The second S° level of four bosons on a centre of charge 9, from its neighbours in Z

Four identical spinless bosons of unit mass and charge −1 move around a fixed charge Z = 9. In the continuum and in atomic units, H = Σᵢ(pᵢ²/2 − 9/rᵢ) + Σᵢ<ⱼ 1/rᵢⱼ. The sector S° has L = 0 and odd parity, with multiplets at E₁ ≤ E₂ ≤ …. Separate calculations give lower bounds on Y = E₁ + E₂ for two other values of the attracting charge Z, and for each two orthonormal trial states whose sums have kinetic energy at most T, ⟨Σ1/rᵢ⟩ at least A and repulsion at most B:
Z | Y ≥ | T | A | B
6 | −44.8519 | 44.8366 | 15.8423 | 5.3807
10 | −131.0241 | 130.9835 | 27.2310 | 10.3431
For Z = 9 it's also known that −52.7051 ≤ E₁ ≤ −52.6717.
What do these prove about E₂ at Z = 9, with no new integrals?

Bounds are rounded outwards (lower ones down, upper ones up), with square roots rounded up and Y/Z² down. Gaps come from the printed bounds.

E₂ isn't a minimum over states, but by Ky Fan's principle Y is a minimum over orthonormal pairs (in one component of each multiplet), so each row gives an upper bound T − 9A + B. Shrinking all lengths by s makes that s²T − s(9A − B), whose least value is −(9A − B)²/(4T).
From Z = 6: 9A − B = 137.2000, so Y ≤ −92.3634 as it stands, and Y ≤ −104.9580 at s ≈ 1.5300.
From Z = 10: 9A − B = 234.7359, so Y ≤ −103.7524 as it stands, and Y ≤ −105.1677 at s ≈ 0.8961.

Without repulsion the sector begins with 1s2p3p4p and 1s2p3d4d at −57.6563, so Y ≥ −(205/144)Z² ≥ −115.3125. Gaps below are measured from −105.1677, relative to the 10.1448 between these two.

1. In lengths 1/Z, H/Z² has a unit attracting charge and a positive repulsion of strength 1/Z. So Y/Z² can only rise as Z falls, and Y ≥ (9/10)² × (−131.0241) ≥ −106.1296, a gap of 9.5%.
2. A minimum of linear functions of Z is concave, and lies above its chords. As 9 = (1/4)·6 + (3/4)·10, Y ≥ (1/4)(−44.8519) + (3/4)(−131.0241) ≥ −109.4811, a gap of 43%. Even −(205/144)Z² alone would lose (205/144) × 3 × 1 = 4.27 to this chord, against the 4.31 lost here.
3. Likewise Y/Z² is concave in 1/Z. As 1/9 = (1/6)/6 + (5/6)/10, Y ≥ 81[(1/6)(−1.2458862) + (5/6)(−1.3102410)] ≥ −105.2608, a gap of 0.92%.
4. By the dilation above, √(−Y) is a maximum of the linear functions (ZA − B)/(2√T), so it's convex in Z. Then √(−Y) ≤ (1/4) × 6.697157 + (3/4) × 11.446576, and Y ≥ −105.2517, a gap of 0.83%.
5. Its slope never exceeds the limit √(205/144), so Z = 6 alone gives √(−Y) ≤ 6.697157 + 3 × 1.193152, and Y ≥ −105.6088, a gap of 4.3%.

Thus −105.2517 ≤ Y ≤ −105.1677, by step 4. Subtracting the opposite bounds on E₁ gives −52.5800 ≤ E₂ ≤ −52.4626, and E₂ − E₁ ≥ 0.0917. Uncertified, an interpolation of separate variational energies at Z = 4, 6, 10 and 18 gives Y ≈ −105.1760, and step 4 with those energies as inputs gives −105.2187. So of the gap of 0.0840, about 0.0083 is in the borrowed trial states, 0.0427 in the chord and 0.0330 in the given lower bounds.